Ternary alloy on the centred rectangular lattice: how to share the energy among clusters

The infinite centred rectangular lattice consists of the integer points (x, y) with x + y even, with metric R² = x² + 2y². Each site holds an atom X, Y or Z. An X or Y has the energy −μ, and a pair of them has V, labelled by its symmetry class and species. Z has no energy.

class | R² | example | pairs per site
1 | 3 | (0,0) to (1,1) | 2
2 | 4 | (0,0) to (2,0) | 1

Bound the ground-state energy per site, E₀, for (V₁_XX, V₁_YY, V₁_XY, V₂_XX, V₂_YY, V₂_XY, μ_X, μ_Y) = (6, 5, 1, 2, 2, 4, 7, 6), (12, 3, 7, 9, 2, −1, 7, 4) and (4, −1, 4, 1, 2, −3, 2, 2).

With θ and P the fractions of sites and of ordered pairs that hold those species, the energy per site is E = 2V₁_XX P₁_XX + 2V₁_YY P₁_YY + 4V₁_XY P₁_XY + V₂_XX P₂_XX + V₂_YY P₂_YY + 2V₂_XY P₂_XY − μ_X θ_X − μ_Y θ_Y. If a cluster's energy ε averages to E over its symmetry images, then E₀ ≥ min ε. Equal shares divide each coefficient by the number of such terms in the cluster. Optimized shares, from a linear program, move weight between terms that are congruent under the lattice's symmetries. Consistent marginals also allow differences of congruent products that are not in H, which average to zero too. Every bound is checked exactly on all states. The clusters need not be nested, and a site's letter also stands for its value.

sites | cluster | terms in θ_X, θ_Y, P₁_XX, P₁_YY, P₁_XY, P₂_XX, P₂_YY, P₂_XY | states up to symmetry
4 | a (1,−1), b (0,0), c (2,0), d (1,1) | 4, 4, 4, 4, 8, 1, 1, 2 | 36
5 | a (0,0), b (2,0), c (1,1), d (0,2), e (2,2) | 5, 5, 4, 4, 8, 2, 2, 4 | 81
6 | a (0,0), b (2,0), c (−1,1), d (3,1), e (0,2), f (2,2) | 6, 6, 4, 4, 8, 2, 2, 4 | 216
7 | a (0,0), b (2,0), c (−1,1), d (1,1), e (3,1), f (0,2), g (2,2) | 7, 7, 8, 8, 16, 4, 4, 8 | 648

The 4-site cluster can be checked by hand. The table below lists its states up to symmetry, with their sums of the terms in θ_X, θ_Y, P₁_XX, P₁_YY, P₁_XY, P₂_XX, P₂_YY, P₂_XY, and their energies.
For (6, 5, 1, 2, 2, 4, 7, 6), equal shares for (θ_X, θ_Y, P₁_XX, P₁_YY, P₁_XY, P₂_XX, P₂_YY, P₂_XY) are (−7/4, −3/2, 3, 5/2, 1/2, 2, 2, 4), which gives ε₁ ≥ −4. Adding (3/4)(aˣ + dˣ) − (3/4)(bˣ + cˣ) + (aʸ + dʸ) − (bʸ + cʸ) − (1/4)(aʸbˣ + aʸcˣ + bˣdʸ + cˣdʸ) + (1/4)(aˣbʸ + aˣcʸ + bʸdˣ + cʸdˣ) (aˣ is 1 if a holds X, and otherwise 0), which averages to 0, gives ε₁′ ≥ −3.
For (12, 3, 7, 9, 2, −1, 7, 4), equal shares are (−7/4, −1, 6, 3/2, 7/2, 9, 2, −1), which gives ε₂ ≥ −15/4. Adding (1/8)(aˣ + dˣ) − (1/8)(bˣ + cˣ) − (5/8)(aʸ + dʸ) + (5/8)(bʸ + cʸ), which averages to 0, gives ε₂′ ≥ −13/4.
For (4, −1, 4, 1, 2, −3, 2, 2), equal shares are (−1/2, −1/2, 2, −1/2, 2, 1, 2, −3), which gives ε₃ ≥ −4. Adding −(9/10)(aˣ + dˣ) + (9/10)(bˣ + cˣ) − (3/10)(aʸ + dʸ) + (3/10)(bʸ + cʸ), which averages to 0, gives ε₃′ ≥ −14/5.

abcd | sums of its terms | 4ε₁ | 4ε₁′ | 4ε₂ | 8ε₂′ | 2ε₃ | 10ε₃′
ZZZZ | 0, 0, 0, 0, 0, 0, 0, 0 | 0 | 0 | 0 | 0 | 0 | 0
ZZZX | 1, 0, 0, 0, 0, 0, 0, 0 | −7 | −4 | −7 | −13 | −1 | −14
ZZZY | 0, 1, 0, 0, 0, 0, 0, 0 | −6 | −2 | −4 | −13 | −1 | −8
ZZXZ | 1, 0, 0, 0, 0, 0, 0, 0 | −7 | −10 | −7 | −15 | −1 | 4
ZZXX | 2, 0, 1, 0, 0, 0, 0, 0 | −2 | −2 | 10 | 20 | 2 | 10
ZZXY | 1, 1, 0, 0, 1, 0, 0, 0 | −11 | −11 | 3 | 0 | 2 | 16
ZZYZ | 0, 1, 0, 0, 0, 0, 0, 0 | −6 | −10 | −4 | −3 | −1 | −2
ZZYX | 1, 1, 0, 0, 1, 0, 0, 0 | −11 | −11 | 3 | 12 | 2 | 4
ZZYY | 0, 2, 0, 1, 0, 0, 0, 0 | −2 | −2 | −2 | −4 | −3 | −15
ZXXZ | 2, 0, 0, 0, 0, 1, 0, 0 | −6 | −12 | 22 | 42 | 0 | 18
ZXXX | 3, 0, 2, 0, 0, 1, 0, 0 | 11 | 8 | 63 | 125 | 7 | 44
ZXXY | 2, 1, 0, 0, 2, 1, 0, 0 | −8 | −12 | 46 | 85 | 7 | 50
ZXYZ | 1, 1, 0, 0, 0, 0, 0, 1 | 3 | −4 | −15 | −26 | −8 | −28
ZXYX | 2, 1, 1, 0, 1, 0, 0, 1 | 10 | 7 | 16 | 37 | −1 | −2
ZXYY | 1, 2, 0, 1, 1, 0, 0, 1 | 9 | 5 | 1 | 1 | −6 | −21
ZYYZ | 0, 2, 0, 0, 0, 0, 1, 0 | −4 | −12 | 0 | 10 | 2 | 16
ZYYX | 1, 2, 0, 0, 2, 0, 1, 0 | −7 | −10 | 21 | 53 | 9 | 42
ZYYY | 0, 3, 0, 2, 0, 0, 1, 0 | 10 | 6 | 8 | 21 | −1 | −2
XZZX | 2, 0, 0, 0, 0, 0, 0, 0 | −14 | −8 | −14 | −26 | −2 | −28
XZZY | 1, 1, 0, 0, 0, 0, 0, 0 | −13 | −6 | −11 | −26 | −2 | −22
XZXX | 3, 0, 2, 0, 0, 0, 0, 0 | 3 | 6 | 27 | 55 | 5 | 16
XZXY | 2, 1, 1, 0, 1, 0, 0, 0 | −6 | −3 | 20 | 35 | 5 | 22
XZYX | 2, 1, 0, 0, 2, 0, 0, 0 | −16 | −12 | 10 | 27 | 5 | 10
XZYY | 1, 2, 0, 1, 1, 0, 0, 0 | −7 | −3 | 5 | 11 | 0 | −9
XXXX | 4, 0, 4, 0, 0, 1, 0, 0 | 28 | 28 | 104 | 208 | 14 | 70
XXXY | 3, 1, 2, 0, 2, 1, 0, 0 | 9 | 8 | 87 | 168 | 14 | 76
XXYX | 3, 1, 2, 0, 2, 0, 0, 1 | 17 | 18 | 47 | 100 | 6 | 24
XXYY | 2, 2, 1, 1, 2, 0, 0, 1 | 16 | 16 | 32 | 64 | 1 | 5
XYYX | 2, 2, 0, 0, 4, 0, 1, 0 | −10 | −8 | 42 | 96 | 16 | 68
XYYY | 1, 3, 0, 2, 2, 0, 1, 0 | 7 | 8 | 29 | 64 | 6 | 24
YZZY | 0, 2, 0, 0, 0, 0, 0, 0 | −12 | −4 | −8 | −26 | −2 | −16
YZXY | 1, 2, 0, 0, 2, 0, 0, 0 | −15 | −12 | 13 | 15 | 5 | 28
YZYY | 0, 3, 0, 2, 0, 0, 0, 0 | 2 | 6 | 0 | −5 | −5 | −28
YXXY | 2, 2, 0, 0, 4, 1, 0, 0 | −10 | −12 | 70 | 128 | 14 | 82
YXYY | 1, 3, 0, 2, 2, 0, 0, 1 | 15 | 14 | 17 | 28 | −4 | −14
YYYY | 0, 4, 0, 4, 0, 0, 1, 0 | 24 | 24 | 16 | 32 | −4 | −20

For (6, 5, 1, 2, 2, 4, 7, 6), take species Y at (0,0); species Z at (0,2); otherwise species X, with periods (2,2), (2,−2) (4-site cell). Its moments (θ_X, θ_Y, P₁_XX, P₁_YY, P₁_XY, P₂_XX, P₂_YY, P₂_XY) are (1/2, 1/4, 0, 0, 1/4, 1/2, 0, 0), so E₀ ≤ −3. The table gives a lowest state of each cluster under equal shares, and its lower bounds. Gaps, in brackets, are relative to the ordering energy (a uniformly random configuration’s energy minus this one’s), −1/9 + 3 = 26/9. Consistent marginals gain nothing over optimized shares on these clusters. An entry “same” repeats the bound to its left.

sites | lowest state | equal | optimized
4 | XZYX | −4 (35%) | −3
5 | XXZXX | −18/5 (21%) | −3
6 | ZXXZZX | −7/2 (17%) | same
7 | XXYZYXX | −26/7 (25%) | −3

So E₀ = −3. On 4 sites equal shares pick XZYX, which, averaged over the cluster's symmetries, gives ⟨bˣ⟩ = 0 but ⟨aˣ⟩ = 1, although these are congruent.

For (12, 3, 7, 9, 2, −1, 7, 4), take species Y at (0,0); species X at (0,2); otherwise species Z, with periods (2,2), (2,−2) (4-site cell). Its moments are (1/4, 1/4, 0, 0, 0, 0, 0, 1/4), so E₀ ≤ −13/4. Gaps, in brackets, are relative to the ordering energy, 34/9 + 13/4 = 253/36. Consistent marginals gain nothing over optimized shares on these clusters.

sites | lowest state | equal | optimized
4 | ZXYZ | −15/4 (7.1%) | −13/4
5 | XYZXY | −27/5 (31%) | −13/4
6 | XYZZXY | −14/3 (20%) | −7/2 (3.6%)
7 | XYZZZXY | −51/14 (5.6%) | −13/4

So E₀ = −13/4. On 4 sites equal shares pick ZXYZ, which gives ⟨bʸ⟩ = 1/2 but ⟨aʸ⟩ = 0.

For (4, −1, 4, 1, 2, −3, 2, 2), take species X where x ≡ 0 mod 5; species Y for 2, 3; otherwise species Z (5-site cell). Its moments are (1/5, 2/5, 0, 1/5, 0, 0, 0, 1/5), so E₀ ≤ −14/5. Gaps, in brackets, are relative to the ordering energy, 7/9 + 14/5 = 161/45. Consistent marginals gain nothing over optimized shares on these clusters.

sites | lowest state | equal | optimized
4 | ZXYZ | −4 (34%) | −14/5
5 | XYZXY | −23/5 (50%) | −14/5
6 | XYZYXY | −17/3 (80%) | −4 (34%)
7 | XYZZYXY | −24/7 (18%) | −14/5

So E₀ = −14/5.

The linear programs for the two largest clusters took 0.07 s on 6 sites and 0.2 s on 7 sites.